Entropy of a four-colour vertex model on the square lattice

Each edge of the infinite square lattice has one of the colours a, b, c, d. Counting the distinct colours on its four edges, a vertex has Boltzmann weight 1 with four colours; and is otherwise forbidden. Bound κ = lim Z^(1/N), where Z sums these weights on a rectangle of N vertices, with the outgoing edges free. The entropy per vertex is ln κ.

Bounds are rounded outwards (lower ones down, upper ones up). Gaps and percentages come from the printed numbers.

Let λₙ and μₙ be the growth factors of Z per row on an open strip and on a cylinder, with rows of n vertices. Building Z column by column instead uses a matrix S that is symmetric, because the weights are mirror symmetric. Rayleigh's principle for S, with half of a strip as trial vector, gives κ^(n−m) ≥ λₙ/λₘ for even m < n, and tr Sⁿ gives κⁿ ≤ μₙ for even n (Calkin–Wilf).

Each growth factor is the top eigenvalue of a transfer matrix T, in which a row stands for the n edges that lead to the next. Rows equivalent under spatial symmetry or any permutation of the states form one class, as do those joined by a slash, which continue alike. Entry (i, j) sums the weights of all rows of class j that can follow one of class i. Rows that are forbidden, or that nothing can follow, are left out.

With no vertices a row is one free edge, so λ₀ = 4.
Strip of 1, on a alone: λ₁ = 6.
Strip of 2, on aa, ab: T = [6 6; 2 6], so λ₂ = 6 + 2√3 ≈ 9.4641.
Cylinder of 2, joined both ways round, on aa, ab: T = [6 0; 0 2], so μ₂ = 6.
Strip of 3, on aaa, aab, aba, abc: T = [6 12 0 6; 2 8 0 6; 0 0 2 6; 1 6 3 2] has the characteristic factor x² − 20x + 72, so λ₃ = 10 + 2√7 ≈ 15.292.
Cylinder of 3, on aaa, aab, abc: T = [0 0 6; 0 0 2; 1 3 0] has the characteristic factor x² − 12, so μ₃ = 2√3 ≈ 3.4641.
Strip of 4, on aaaa, aaab, aaba, aabb, aabc, abab, abac, abba, abbc, abca, abcd: T = [6 12 0 6 12 0 0 6 0 6 0; 2 8 0 2 8 0 0 2 4 2 4; 0 0 2 0 6 0 2 0 0 4 2; 2 4 0 6 12 0 0 2 0 6 0; 1 4 3 3 5 0 3 1 2 1 1; 0 0 0 0 0 2 4 0 0 2 0; 0 0 1 0 3 1 5 0 0 1 1; 2 4 0 2 4 0 0 6 4 2 0; 0 4 0 0 4 0 0 2 2 4 4; 1 2 4 3 2 1 2 1 4 0 0; 0 4 2 0 2 0 2 0 4 0 2] maps (226, 126, 38, 133, 82, 9, 20, 102, 64, 64, 45) to (5646, 3150, 954, 3326, 2052, 226, 502, 2546, 1600, 1600, 1130), so 2546/102 ≤ λ₄ ≤ 1130/45. Numerically, λ₄ ≈ 25.008.
Cylinder of 4, on aaaa, aaab/aabc, aabb, abab, abac, abcd: T = [6 0 12 0 0 0; 0 6 0 0 0 0; 2 0 8 0 0 0; 0 0 0 2 0 0; 0 0 0 0 2 0; 0 0 0 0 0 2], so μ₄ = 12.

Each eigenvalue lies between a Rayleigh quotient and the largest ratio (Tv)ᵢ/vᵢ of a positive vector (Collatz–Wielandt), and what follows uses those enclosures unrounded, or the exact values. The table takes the best m, and gives the least gap so far in ln κ over the entropy, Δ ≈ 0.52 per vertex. The time at n = 5 includes finding μ₅.
n | m | κ ≥ | κ ≤ | gap/Δ | time
1 | 0 | 1.5000 | – | – | <0.01 s
2 | 0 | 1.5381 | 2.4495 | 89% | <0.01 s
3 | 2 | 1.6157 | – | 80% | <0.01 s
4 | 2 | 1.6255 | 1.8613 | 26% | <0.01 s
5 | 4 | 1.6462 | – | 24% | 0.01 s
6 | 4 | 1.6494 | 1.7493 | 11% | 0.05 s
7 | 6 | 1.6567 | – | 10% | 0.05 s
8 | 6 | 1.6581 | 1.7126 | 6.2% | 0.9 s
9 | 8 | 1.6614 | – | 5.8% | 1 s

Parity matters here: μ₃^(1/3) = 1.513 is below κ.

Altogether 1.6614 ≤ κ ≤ 1.7126, so 0.507 ≤ ln κ ≤ 0.539. Averaging each vertex weight independently, like Pauling, gives κ ≈ 16 × 24/256 = 1.5000, whose logarithm lies 20% of Δ below the lower bound.